Particular solutions in a convex pentagon

The vertices are A(0, 0), B(4, 1), C(4, 2), D(3, 4) and E(0, 3), anticlockwise. Enclose the lowest eigenvalues of the continuum −∇² with hard walls.

Bounds are rounded outwards (lower ones down, upper ones up), and the relative error ε is rounded up.

In polar coordinates about a corner, with θ = 0 on the next side and continuous across the polygon, write [ν] = J_ν(1.33r) sin νθ. If ν is a multiple of 180°/angle, this vanishes on both adjacent sides. The sum u of the terms below solves −∇²u = 1.33²u exactly, and is fitted to be small on the walls. Every fit starts from an accurate finite-element estimate of the level.

corner | angle | terms | r, θ at (1.8, 2) | value there
A | 75.96° | 2.67[2.370] + 0.31[4.739] | 2.691, 34.0° | 1.2311
B | 104.04° | −0.67[1.730] + 2.21[3.460] | 2.417, 65.6° | −0.6988
C | 153.43° | 0.49[1.173] + 0.37[2.346] − 2.36[3.519] − 1.42[4.693] | 2.200, 63.4° | 0.6692
D | 98.13° | −0.79[1.834] − 0.62[3.669] | 2.332, 40.6° | −0.4356
E | 108.43° | 0.41[1.660] − 0.34[3.320] | 2.059, 60.9° | 0.2309

side | u at its midpoint, corner by corner | proved bound on its size along the side
AB | −0.061 + 0.081 − 0.050 = −0.030 | 0.032
BC | 0.040 + 0.001 − 0.024 = 0.017 | 0.022
CD | −0.2780 + 0.1496 + 0.1289 = 0.0005 | 0.011
DE | 0.2929 + 0.3582 − 0.6671 = −0.0160 | 0.018
EA | −0.7224 + 0.9201 − 0.2004 = −0.0027 | 0.018

On the disc of radius 1.5 about (1.8, 2), the angular mean of u is 0.997 J₀(1.33r), whose square integrates to 0.997²π×1.5²(J₀² + J₁²), with J₀ = 0.227 and J₁ = 0.577 at the rim. So ‖u‖ ≥ 1.64. Then ε = (wall maximum)√area/‖u‖ ≤ 0.032√11.5/1.64 ≤ 0.067, and Moler–Payne puts a level between 1.33²/(1 ± ε), in [1.65, 1.90]. It is λ₁, since finite elements prove λ₂ ≥ 3.74. Longer sums, with the wavenumber refitted, give:

terms | relative error ε | lower | upper | time
16 | 0.025 | 1.716 | 1.805 | 90 ms
24 | 0.0029 | 1.755 | 1.766 | 0.1 s
32 | 0.00017 | 1.75991 | 1.76052 | 0.2 s
40 | 4.8×10⁻⁶ | 1.760207 | 1.760225 | 0.2 s
48 | 6.4×10⁻⁷ | 1.7602151 | 1.7602174 | 0.2 s

With one corner left out and all 32 terms placed at the others, ε is 0.013 without C (ν = 1.173), 0.0056 without E (ν = 1.660), 0.0021 without B (ν = 1.730), 0.0013 without D (ν = 1.834) and 0.00064 without A (ν = 2.370).

Higher levels are enclosed in the same way, and numbered by finite-element bounds on their neighbours.

level | the one before ≤ | the next ≥ | ε, 48 terms | enclosure
2 | 1.77 | 4.94 | 3.0×10⁻⁶ | 3.781660 to 3.781684
3 | 3.79 | 6.85 | 1.7×10⁻⁶ | 4.995653 to 4.995671
4 | 5.00 | 7.13 | 2.8×10⁻⁶ | 6.952394 to 6.952434